Ranking 4 shapes of H₈⁷⁺

Shape I: Sites 1–8 are fixed at (0,0,1), (1,0,0), (1,0,1), (1,1,0), (1,1,1), (2,0,0), (2,0,1) and (2,1,1), in units of 1.6.
Shape II: Sites 1–8 are fixed at (0,1,1), (1,0,0), (1,0,1), (1,1,1), (2,0,0), (2,0,1), (2,1,1) and (3,1,1), in units of 1.6.
Shape III: Sites 1–8 are fixed at (0,1,0), (0,1,1), (1,0,0), (1,0,1), (1,1,1), (1,2,1), (2,1,0) and (2,1,1), in units of 1.6.
Shape IV: Sites 1–8 are fixed at (0,0,1), (0,1,1), (1,1,0), (1,1,1), (1,1,2), (1,2,1), (2,0,1) and (2,1,1), in units of 1.6.
Each site holds a proton. An electron in ℝ³ has H = −½Δ − Σ Zᵢ/rᵢ in atomic units, Zᵢ being the 8 charges and rᵢ its distances to them. How do I, II, III and IV rank by the ground energy E, and by E + U with the nuclear repulsion U?

Bounds are rounded outwards (lower ones down, upper ones up). Differences and the percentage come from the printed bounds.

First, each one's point group, its repulsion, and the upper bound from an atomic orbital exp(−Zᵢrᵢ) on the best site:
I (Cs): U = 10/1.6 + 11/√5.12 + 4/√7.68 + 1/3.2 + 2/√12.8 is in [13.4262, 13.4263]. Site 3 feels the potential 4/1.6 + 3/2.26 ≈ 3.83, and gives E ≤ −4.01.
II (Cs): U = 9/1.6 + 8/√5.12 + 4/√7.68 + 2/3.2 + 2/√12.8 + 2/√15.36 + 1/4.8 is in [12.5065, 12.5066]. Site 3 feels the potential 3/1.6 + 3/2.26 + 1/3.58 ≈ 3.48, and gives E ≤ −3.73.
III (Cs): U = 7/1.6 + 9/√5.12 + 6/√7.68 + 3/3.2 + 3/√12.8 is in [12.2935, 12.2936]. Site 5 feels the potential 4/1.6 + 3/2.26 ≈ 3.83, and gives E ≤ −4.01.
IV (C₂v): U = 7/1.6 + 10/√5.12 + 4/√7.68 + 3/3.2 + 4/√12.8 is in [12.2933, 12.2934]. Site 4 feels the potential 5/1.6 + 2/2.26 ≈ 4.01, and gives E ≤ −4.14.

By Lieb's monotonicity theorem, E can't fall if none of the 28 distances shrinks. No matching of equal nuclei does that for any two of I, II, III and IV.

Write E = −k²/2. Relative to −½Δ + k²/2, each k/rᵢ has the eigenvalue 1/n on the nth shell of Sturmians (hydrogen orbitals with exponent k) about its site. Raising these to 1/(N+1) past shell N can only strengthen the attraction, and dropping them only weaken it, so finite matrices enclose E (Birman–Schwinger). The table has these enclosures, and how many of the 6 pairs they order.
N | I | II | III | IV | by E | by E+U | time
2 | [−5.86, −2.74] | [−5.83, −2.56] | [−5.79, −2.45] | [−5.81, −2.49] | 0 | 0 | 70 ms
4 | [−4.69, −4.32] | [−4.49, −3.94] | [−4.39, −3.94] | [−4.48, −4.00] | 0 | 3 | 90 ms
6 | [−4.638, −4.599] | [−4.402, −4.321] | [−4.335, −4.290] | [−4.415, −4.369] | 4 | 6 | 0.2 s
9 | [−4.628, −4.617] | [−4.388, −4.373] | [−4.323, −4.310] | [−4.404, −4.391] | 6 | 6 | 2.4 s

With the best bounds above, the differences in E are IV − I in [0.213, 0.237], II − IV in [0.003, 0.031] and III − II in [0.050, 0.078]. So I < IV < II < III. The widest enclosure is 5.1% of the least difference between I and III, 0.294. Despite a smaller U, IV binds the electron better than II. The single orbitals wrongly put IV below I and III below II. The differences in E + U are III − IV in [0.068, 0.095], II − III in [0.134, 0.164] and I − II in [0.664, 0.691]. So IV < III < II < I.